The anatomy of a DQG certificate for TcO₄⁻, (10e, 11o)

The model geometry is Td, with these bond lengths in Å: each Tc–O 1.72. H is the Coulomb Hamiltonian of 10 electrons in the 11 natural orbitals of a ¹A₁ CASSCF/def2-SVP (core potential on Tc) solution, with 19 inner orbitals (8 a₁, 1 a₂, 5 b₁, 5 b₂) kept full. This finite model is defined by its integrals in double precision, and its lower bounds say nothing about the continuum.

Orbitals (C2v labels; main atomic weights; outer means beyond the valence shells):
1 (a₁): π(Tc–O1, Tc–O2); O1/O2 2p 74%, Tc 4d 22%
2 (a₁): σ(Tc–O1, Tc–O2); O1/O2 2p 76%, Tc 4d 20%
3 (b₂): σ(Tc–O1, Tc–O2); O1/O2 2p 68%, Tc 4d 30%
4 (b₁): nonbonding; O1/O2 2p 88%
5 (a₂): π(Tc–O1, Tc–O2); O1/O2 2p 70%, Tc 4d 24%
6 (a₂): π*(Tc–O); Tc 4d 51%, O1/O2 2p 28%
7 (b₂): σ*(Tc–O1, Tc–O2); Tc 4d 47%, O1/O2 2p 33%, non-valence 11%
8 (a₁): mixed; Tc 4d 47%, O1/O2 2p 29%, non-valence 11%
9 (b₁): partly outer
10 (a₁): π*(Tc–O); Tc 4d 40%, O3/O4 2p 16%, non-valence 28%
11 (a₁): outer O1/O2 p

The determinant Φ with occupations |22222000000⟩ lies at −379.1995 hartree. E is H's lowest singlet eigenvalue, in millihartree (mEh) from there, and −E will be called the correlation energy. Which spin and symmetry blocks of the D, Q and G conditions carry the lower bound, and which squares hold its slack?

Energy bounds are rounded outwards (lower ones down, upper ones up). The gaps and percentages that follow come from the printed numbers, except the channels' shares in Φ and Ψ, which are rounded to add up to 100%.

⟨H⟩ is linear in the one- and two-electron density matrices (the moments), so its minimum under conditions that every state obeys is a lower bound, here certified in interval arithmetic. The minimizing moments are called the optimum. With annihilators a, occupations n = a†a and their total N, ⟨B†B⟩ ≥ 0 for any linear combination B of monomials aa (D), a†a† (Q) or a†a (G). For aaa (T1) or a†aa (T2), the three-electron terms cancel in ⟨B†B + BB†⟩ ≥ 0. T2′ is ⟨B†B + CC†⟩ ≥ 0, where C is of type a†aa and B adds single annihilators to it. The moments are spin-invariant, and obey the sum rules ⟨X(N − 10)⟩ = ⟨XS_z⟩ = 0 for X = 1 or a†a. So the 10 electrons form 15 singlet and 30 triplet pairs, and the 12 holes 21 and 45. The singlet operators are P(p,q) = (a_p↑a_q↓ + a_q↑a_p↓)/√2, P(p,p) = a_p↑a_p↓ and C(p,q) = (a†_p↑a_q↑ + a†_p↓a_q↓)/√2, and the triplets are represented by R(p,q) = a_p↑a_q↑ and M(p,q) = a†_p↑a_q↓. Each condition thus splits into a singlet and a triplet channel, which are matrices with a row for each operator.

Full CI (15,456 ¹A₁ functions) gives a state Ψ with the leading weights |22222000000⟩ 0.877, |22211100100⟩ 0.011, |21122011000⟩ 0.0086, |21212110000⟩ 0.0080, |22121110000⟩ 0.0066, |22220200000⟩ 0.0063 and occupations 1.966, 1.946, 1.944, 1.941, 1.940, 0.081, 0.063, 0.056, 0.038, 0.023, 0.001. Ψ proves E ≤ −216.344 and is numerically exact, so a lower bound's gap to that is its own slack. DQG gives E ≥ −233.86 in 0.7 s, a gap of 17.516 mEh, or 8.1% of the correlation energy.

The multipliers found write H − L = Σ w B†B, with L the bound and w ≥ 0 in mEh, up to the sum rules and the spin average. So in Φ the squares add up to −L = 233.86 mEh. These are the largest, with the leading terms of each normalized B (all such details are uncertified).
block | terms of B that annihilate Φ | its other terms | w | ⟨B†B⟩ in Φ | product
G singlet A₁ | 0.45 C(3,7) + 0.38 C(2,8) − 0.35 C(5,6) + … | −0.15 C(6,5) + 0.13 C(7,3) − 0.11 C(9,4) + 0.11 C(8,2) − 0.10 C(10,1) + … | 1423 | 0.083 | 118
G singlet B₂ | 0.36 C(2,7) + 0.32 C(3,8) − 0.31 C(4,6) + … | −0.11 C(6,4) + 0.09 C(7,2) + 0.08 C(8,3) − 0.08 C(9,5) + 0.04 C(7,1) + … | 1884 | 0.035 | 65.9
G triplet A₁ | 0.41 M(3,7) − 0.40 M(2,11) − 0.35 M(4,9) + … | 0.07 M(6,5) − 0.07 M(7,3) − 0.06 M(8,2) + 0.06 M(9,4) + 0.04 M(10,1) + … | 454 | 0.020 | 9.08
Q singlet A₁ | 0.47 P†(3,3) + 0.46 P†(2,2) + 0.45 P†(4,4) + … | 0.09 P†(7,7) + 0.09 P†(6,6) + 0.07 P†(8,8) + 0.06 P†(9,9) + 0.05 P†(10,10) + … | 202 | 0.028 | 5.66
That is 85% of the sum.

In Ψ they add up to the gap, and the bound would be exact if every B annihilated Ψ. These are the largest there.
block | terms of B that annihilate Φ | its other terms | w | ⟨B†B⟩ in Ψ | product
G singlet B₂ | 0.36 C(2,7) + 0.32 C(3,8) − 0.31 C(4,6) + … | −0.11 C(6,4) + 0.09 C(7,2) + 0.08 C(8,3) − 0.08 C(9,5) + 0.04 C(7,1) + … | 1884 | 0.0011 | 2.07
G singlet A₁ | 0.45 C(3,7) + 0.38 C(2,8) − 0.35 C(5,6) + … | −0.15 C(6,5) + 0.13 C(7,3) − 0.11 C(9,4) + 0.11 C(8,2) − 0.10 C(10,1) + … | 1423 | 0.0013 | 1.85
G singlet A₁ | 0.82 C(2,11) − 0.50 C(1,11) − 0.13 C(5,6) + … | 0.06 C(4,4) − 0.05 C(2,2) − 0.05 C(3,3) + 0.04 C(7,3) − 0.04 C(6,5) + … | 521 | 0.0012 | 0.625
G singlet A₁ | 0.60 C(4,9) + 0.52 C(5,6) + 0.27 C(3,7) + … | 0.09 C(1,1) − 0.08 C(4,4) − 0.07 C(5,5) + 0.03 C(3,3) + 0.03 C(2,2) + … | 270 | 0.0020 | 0.540
That is 29% of the sum.

Each channel's share of those two sums, over all its squares before rounding, and the bound without it:
channel | rows | in Φ | in Ψ | E ≥ without it | factor on the gap
D singlet | 66 | 4% | 6% | −239.9 | ×1.34
D triplet | 55 | < 1% | 6% | −236.06 | ×1.13
Q singlet | 66 | 5% | 6% | −238.8 | ×1.28
Q triplet | 55 | 1% | 6% | −234.80 | ×1.05
G singlet | 121 | 83% | 63% | −1635 | ×81.0
G triplet | 121 | 7% | 13% | −247.3 | ×1.77

Without the G singlet, the optimum violates G, for example on orbitals 4 [nonbonding], 5 [π(Tc–O1, Tc–O2)], 6 [π*(Tc–O)] and 9 [partly outer]. Take B₁ = a†₄↑a₅↑ and B₂ = a†₆↑a₉↑.
rounded mean of | Ψ | optimum
B₁†B₁ = (1−n₄↑)n₅↑ = n₅↑ − n₄↑n₅↑ | 0.029 | 0.225
B₂†B₂ = (1−n₆↑)n₉↑ = n₉↑ − n₆↑n₉↑ | 0.018 | 0.035
B₁†B₂ = a†₅↑a₄↑a†₆↑a₉↑ = a†₅↑a†₆↑a₉↑a₄↑ | −0.012 | −0.201
In the last column the cross term's size exceeds the Cauchy–Schwarz limit √(0.225×0.035) = 0.089. For B = B₁ + B₂, ⟨B†B⟩ = 0.225 + 0.035 − 2×0.201 = −0.142, against 0.023 in Ψ.

Without the G triplet, the optimum violates G, for example on orbitals 2, 3 [σ(Tc–O1, Tc–O2)], 7 [σ*(Tc–O1, Tc–O2)] and 8 [mixed]. Take B₁ = a†₇↑a₈↓, B₂ = a†₃↑a₂↓ and B₃ = a†₂↑a₃↓.
rounded mean of | Ψ | optimum
B₁†B₁ = (1−n₇↑)n₈↓ = n₈↓ − n₇↑n₈↓ | 0.021 | 0.017
B₂†B₂ = n₂↓(1−n₃↑) = n₂↓ − n₂↓n₃↑ | 0.022 | 0.013
B₃†B₃ = (1−n₂↑)n₃↓ = n₃↓ − n₂↑n₃↓ | 0.021 | 0.012
B₁†B₂ = a†₈↓a₇↑a†₃↑a₂↓ = a†₃↑a†₈↓a₇↑a₂↓ | −0.007 | −0.011
B₁†B₃ = a†₈↓a₇↑a†₂↑a₃↓ = a†₂↑a†₈↓a₇↑a₃↓ | −0.006 | −0.011
B₂†B₃ = a†₂↓a₃↑a†₂↑a₃↓ = −a†₂↑a†₂↓a₃↓a₃↑ | −0.007 | −0.009
For B = B₁ + B₂ + B₃, the last column gives ⟨B†B⟩ = 0.017 + 0.013 + 0.012 − 2×0.011 − 2×0.011 − 2×0.009 = −0.020, against 0.024 in Ψ.

Without the D singlet, the optimum violates D, for example on orbitals 5 [π(Tc–O1, Tc–O2)], 6 [π*(Tc–O)] and 7 [σ*(Tc–O1, Tc–O2)]. Take B₁ = a₅↓a₅↑, B₂ = a₆↓a₆↑ and B₃ = a₇↓a₇↑.
rounded mean of | Ψ | optimum
B₁†B₁ = n₅↑n₅↓ | 0.949 | 0.947
B₂†B₂ = n₆↑n₆↓ | 0.015 | 0.011
B₃†B₃ = n₇↑n₇↓ | 0.010 | 0.007
B₁†B₂ = a†₅↑a†₅↓a₆↓a₆↑ | −0.081 | −0.103
B₁†B₃ = a†₅↑a†₅↓a₇↓a₇↑ | −0.010 | −0.047
B₂†B₃ = a†₆↑a†₆↓a₇↓a₇↑ | 0.002 | −0.006
For B = B₁ + 5B₂ + 4B₃, the last column gives ⟨B†B⟩ = 0.947 + 25×0.011 + 16×0.007 − 10×0.103 − 8×0.047 − 40×0.006 = −0.312, against 0.674 in Ψ.

Without the Q singlet, the optimum violates Q, for example on orbitals 4 [nonbonding], 5 [π(Tc–O1, Tc–O2)] and 6 [π*(Tc–O)]. Take B₁ = a†₆↑a†₆↓, B₂ = a†₅↑a†₅↓ and B₃ = a†₄↑a†₄↓.
rounded mean of | Ψ | optimum
B₁†B₁ = (1−n₆↑)(1−n₆↓) = 1 − n₆↑ − n₆↓ + n₆↑n₆↓ | 0.934 | 0.933
B₂†B₂ = (1−n₅↑)(1−n₅↓) = 1 − n₅↑ − n₅↓ + n₅↑n₅↓ | 0.010 | 0.017
B₃†B₃ = (1−n₄↑)(1−n₄↓) = 1 − n₄↑ − n₄↓ + n₄↑n₄↓ | 0.010 | 0.010
B₁†B₂ = a₆↓a₆↑a†₅↑a†₅↓ = a†₅↑a†₅↓a₆↓a₆↑ | −0.081 | −0.104
B₁†B₃ = a₆↓a₆↑a†₄↑a†₄↓ = a†₄↑a†₄↓a₆↓a₆↑ | −0.075 | −0.091
B₂†B₃ = a₅↓a₅↑a†₄↑a†₄↓ = a†₄↑a†₄↓a₅↓a₅↑ | 0.009 | −0.005
For B = B₁ + 4B₂ + 4B₃, the last column gives ⟨B†B⟩ = 0.933 + 16×0.017 + 16×0.010 − 8×0.104 − 8×0.091 − 32×0.005 = −0.355, against 0.294 in Ψ.

Without the D triplet, the optimum violates D, for example on orbitals 4 [nonbonding], 5 [π(Tc–O1, Tc–O2)], 6 [π*(Tc–O)] and 9 [partly outer]. Take B₁ = a₆↑a₅↑ and B₂ = a₉↑a₄↑.
rounded mean of | Ψ | optimum
B₁†B₁ = n₅↑n₆↑ | 0.0188 | 0.0188
B₂†B₂ = n₄↑n₉↑ | 0.0083 | 0.0048
B₁†B₂ = a†₅↑a†₆↑a₉↑a₄↑ | −0.0118 | −0.0118
In the last column the cross term's size exceeds the Cauchy–Schwarz limit √(0.0188×0.0048) = 0.0095. For B = B₁ + 2B₂, ⟨B†B⟩ = 0.0188 + 4×0.0048 − 4×0.0118 = −0.0092, against 0.0048 in Ψ.

Dropping a single symmetry block of G gives these lower bounds, and factors on the gap.
symmetry | rows | singlet | triplet
A₁ | 37 | −1526 (×74.8) | −242.5 (×1.49)
A₂ | 28 | −242.2 (×1.48) | −234.11 (×1.01)
B₁ | 28 | −242.1 (×1.47) | −234.00 (×1.01)
B₂ | 28 | −914 (×39.8) | −240.8 (×1.40)

Adding three-index channels to DQG, one at a time:
added | rows | E ≥ | gap closed | seconds
T1 doublet | 440 | −227.63 | 36% | 1.8
T1 quartet | 165 | −230.41 | 20% | 0.9
T2′ doublet | 1342 | −217.855 | 91% | 14
T2′ quartet | 605 | −226.97 | 39% | 2.3
all four | 2552 | −217.855 | 91% | 19